The low levels of LiHe₂H⁷⁺ as an uneven chain

Nuclei 1–4, of charges 3, 1, 2, 2, are fixed on the z axis at 0, 0.6, 1.5 and 2.7. An electron in ℝ³, at distances r₁, …, r₄ from them, has H = −½Δ − 3/r₁ − 1/r₂ − 2/r₃ − 2/r₄ in atomic units. Which levels lie below −2.88, and in what order?

Bounds are rounded outwards (lower ones down, upper ones up). Gaps come from the printed bounds.

The point group is C∞v, and no two sites are equivalent. Sectors with axial angular momentum 0, 1, 2 are σ, π, δ; π is 2-fold. The second level of σ is called 2σ. One s orbital on each of the 4 sites spans 4×σ, and the 12 p orbitals span 4×σ and 4×π.

The table gives the distances Rᵢⱼ and, from their unrounded values, the potential of the other charges Zⱼ and ⟨H⟩ (rounded up) in each nucleus's own 1s orbital.
site | to 1 | to 2 | to 3 | to 4 | Σ Zⱼ/Rᵢⱼ | 1s energy
1 | 0 | 0.6 | 1.5 | 2.7 | 3.74 | −8.11
2 | 0.6 | 0 | 0.9 | 2.1 | 8.17 | −5.52
3 | 1.5 | 0.9 | 0 | 1.2 | 4.78 | −6.62
4 | 2.7 | 2.1 | 1.2 | 0 | 3.25 | −5.20

By Birman–Schwinger, the levels below −(2.4)²/2 are as many as the eigenvalues above 2.4 of Σ ZᵢPᵢₙ/n, where Zᵢ is site i's charge and Pᵢₙ projects on its shell n of Sturmians (hydrogen orbitals with exponent 2.4) in the inner product of −½Δ + 2.88. Past shell N, replacing 1/n by 0 can only lower that count, and by 1/(N+1) only raise it. The larger count is finite once 8/(N+1) < 2.4, from N = 3 on. Interval arithmetic gives these numbers of levels in each sector, and of states in all:
N | σ | π | others | states | time
2 | ≥2 | ≥0 | ≥0 | ≥2 | 5 ms
3 | 3–8 | 1–3 | 0 | 5–14 | 10 ms
4 | 4–6 | 1–2 | 0 | 6–10 | 20 ms
6 | 5–6 | 2 | 0 | 9–10 | 20 ms
8 | 5 | 2 | 0 | 9 | 40 ms
Once angular momentum 3 has no level, the centrifugal term empties all higher ones. So exactly 9 states, not counting spin, lie below −2.88.

Moving the exponent from 2.4 until a count changes encloses each level E.
level | N=4 (90 ms) | N=8 (0.1 s) | N=20 (2.1 s) | functions | last gap/(−E)
1σ | [−9.22, −7.37] | [−8.54, −8.17] | [−8.413, −8.381] | 840 | 0.4%
2σ | [−6.88, −5.93] | [−6.63, −6.48] | [−6.579, −6.565] | 840 | 0.2%
3σ | [−5.63, −3.83] | [−5.08, −4.84] | [−4.994, −4.974] | 840 | 0.4%
4σ | [−4.34, −2.88] | [−3.63, −3.35] | [−3.532, −3.515] | 840 | 0.5%
5σ | [−3.71, −2.30] | [−3.41, −3.26] | [−3.357, −3.344] | 840 | 0.4%
1π | [−4.25, −3.73] | [−4.121, −4.086] | [−4.11313, −4.11224] | 760 | 0.02%
2π | [−3.39, −2.49] | [−3.195, −3.139] | [−3.1818, −3.1803] | 760 | 0.05%
Of 10 pairs of levels in different sectors, these columns order 6, 10 and 10. N = 20 proves 1σ < 2σ < 3σ < 1π < 4σ < 5σ < 2π.

The first excitation, to 2σ, costs between 1.80 and 1.85.

With all lengths times 0.5, N = 20 gives 1σ in [−12.0474, −12.0398], 2σ in [−8.7220, −8.7126], 3σ in [−5.2637, −5.2566], 1π in [−5.54515, −5.54483], 4σ in [−4.2767, −4.2678], 5σ in [−3.5315, −3.5275] and 2π in [−3.58522, −3.58470]. So on the way 3σ crosses 1π and 5σ crosses 2π.